Bosons with attraction between neighbours on the edge-centred triangular lattice at filling 1

Each site of the infinite edge-centred triangular lattice (a B site divides each bond of a triangular lattice of A sites) holds any number of bosons, n = b†b. An A site (1/4 of all) has 6 neighbours, and a B site has 2 neighbours.
H = −Σ_⟨ij⟩ K_ij − ½ Σ_⟨ij⟩ n_i n_j + Σ u_i, with K_ij = b_i†b_j + h.c. and u = 5n(n − 1).
Bound e, the lowest energy per site at mean density ⟨n⟩ = 1.

Bounds and percentage ranges are rounded outwards (lower ends down, upper ends up). Gaps and other percentages come from the printed numbers.

Anderson's bound writes H as a sum of overlapping cluster Hamiltonians h, each at least its lowest level. A chemical potential handles the density: replacing u by v = u − 3n shifts e by −3. Each h conserves N = Σ n, so small N can be diagonalized (levels at or near the minimum are rounded down, to certified floors). For the tail of large N, h is bounded by a sum of one-site floors, since ±K_ij ≤ n_i + n_j, and 2n_i n_j ≤ n_i² + n_j².
A bond, from A to B, has h = −K₁₂ − ½n₁n₂ + (1/6)v₁ + ½v₂. On |0, 2⟩, |1, 1⟩, |2, 0⟩ it is [2, −√2, 0; −√2, −5/2, −√2; 0, −√2, 2/3]. For N = 0…4 the lowest levels are 0, −2.118, −3.3683, −3.366, −2.34. For whole n the floor is (7/12)n² − (7/3)n ≥ 2n − 8 on A and 2.25n² − 5n ≥ 2n − 5 on B, so h ≥ 2N − 13, which is at least −3 from N = 5 on. So e ≥ 3 + 3/2 × (−3.3683) ≥ −2.053.

For the star of bonds around an A site, let h be 0.99u − 0.65n at the centre, plus the mean of 2.97u − 1.89n − 5.94K − 2.94n n_centre over its 6 neighbours. For N = 0…11 the lowest levels are 0, −2.913, −4.86, −6.415, −7.655, −8.579, −9.124, −9.1254, −7.937, −5.904, −3.263, −0.095. For whole n the floor is 3.48n² − 11.54n ≥ 2.8n − 14.76 on the centre and 2.23n² − 3.78n ≥ 2.8n − 4.35 on each of 6 tips, so h ≥ 2.8N − 40.86, which is at least −7.26 from N = 12 on.
For the star of bonds around a B site, let h be 0.01u at the centre, plus the mean of (1/300)u + (1/150)n − 0.02K − 0.02n n_centre over its 2 neighbours. For N = 0…6 the lowest levels are 0, −0.013, −0.022, −0.0271, −0.024, −0.016, −0.002, and none is below 0.017 from there to N = 10. For whole n the floor is 0.04n² − 0.07n ≥ (2/75)n − 17/300 on the centre and (1/300)n² − 0.015n ≥ (2/75)n − 0.13 on each of 2 tips, so h ≥ (2/75)N − 19/60, which is at least −0.0234 from N = 11 on.
The stars add up to H with u replaced by u − 0.63n, so e ≥ 0.63 + 1/4 × (−9.1254) + 3/4 × (−0.0271) ≥ −1.672.

Trial states bound e from above. The best Gutzwiller product of one-site states that was found has probabilities P(0), P(1), … ≈ 0.109, 0.613, 0.257, 0.021, <0.001, … with |⟨b⟩| = 0.95 on A, and 0.144, 0.777, 0.078, 0.001, <0.001, … with |⟨b⟩| = 0.70 on B. From its unrounded amplitudes, on-site energy 1.4202, neighbours' interaction −0.8366 and hopping −2.0013 give e ≤ −1.417. Products of clusters of 2 and 1 sites, holding 1/6 of the bonds, give −1.431. Those of 4 sites, holding 1/2 of the bonds, give −1.463.

In the table, a cluster's bonds first have equal weights within a class, each with its share of its ends. Then each u, n, K_ij and n_i n_j gets its own weight. The chemical potential is optimized for every entry. Sectors up to the listed N (lower for a row's smaller clusters) are certified one by one, on symmetric states, which hold the lowest level by Perron–Frobenius. A double star is a bond and every bond that touches it. An asterisk means that the tail's floor is reached, so a higher N could do better. Gaps from the reweighted bounds to −1.463 are relative to T = 1.99, the size of the hopping energy in the cluster product.
clusters | sites | N ≤ | states in the largest sector | e ≥ (equal) | e ≥ (reweighted) | gap | seconds
bonds | 2 | 24 | 25 | −2.053 | −2.053 | 30% | 0.09
hexagons | 6 | 15 | 2706 | −1.697 | −1.697 | 12% | 0.5
stars | 7, 3 | 36 | 19725 | −1.722 | −1.671* | 10% | 9
double stars | 8 | 24 | 64061 | −1.672 | −1.642* | 9.0% | 53

For the double stars, leaving the weights of n, of u or of the bonds unoptimized gives −1.645, −1.661 or −1.658. With all weights free, also making equivalent sites agree on every P(n) up to n = 4 gives −1.640. Thus −1.640 ≤ e ≤ −1.463, and the Gutzwiller bound is too high by 2.3% to 12% of T.

With the hopping scaled by s, using reweighted hexagons:
s | e ≥ | Gutzwiller e ≤ | its largest |⟨b⟩|
1/4 | −0.803 | −0.750 | 0
1/2 | −0.964 | −0.752 | 0.35
3/4 | −1.256 | −0.981 | 0.84
5/4 | −2.256 | −1.963 | 1.01
3/2 | −2.887 | −2.576 | 1.06
2 | −4.276 | −3.929 | 1.11
As e is concave in s, the true hopping energy at s = 1 is at least (−4.276 + 1.463)/1 = −2.813 and at most (−1.463 + 0.964)/0.5 = −0.998.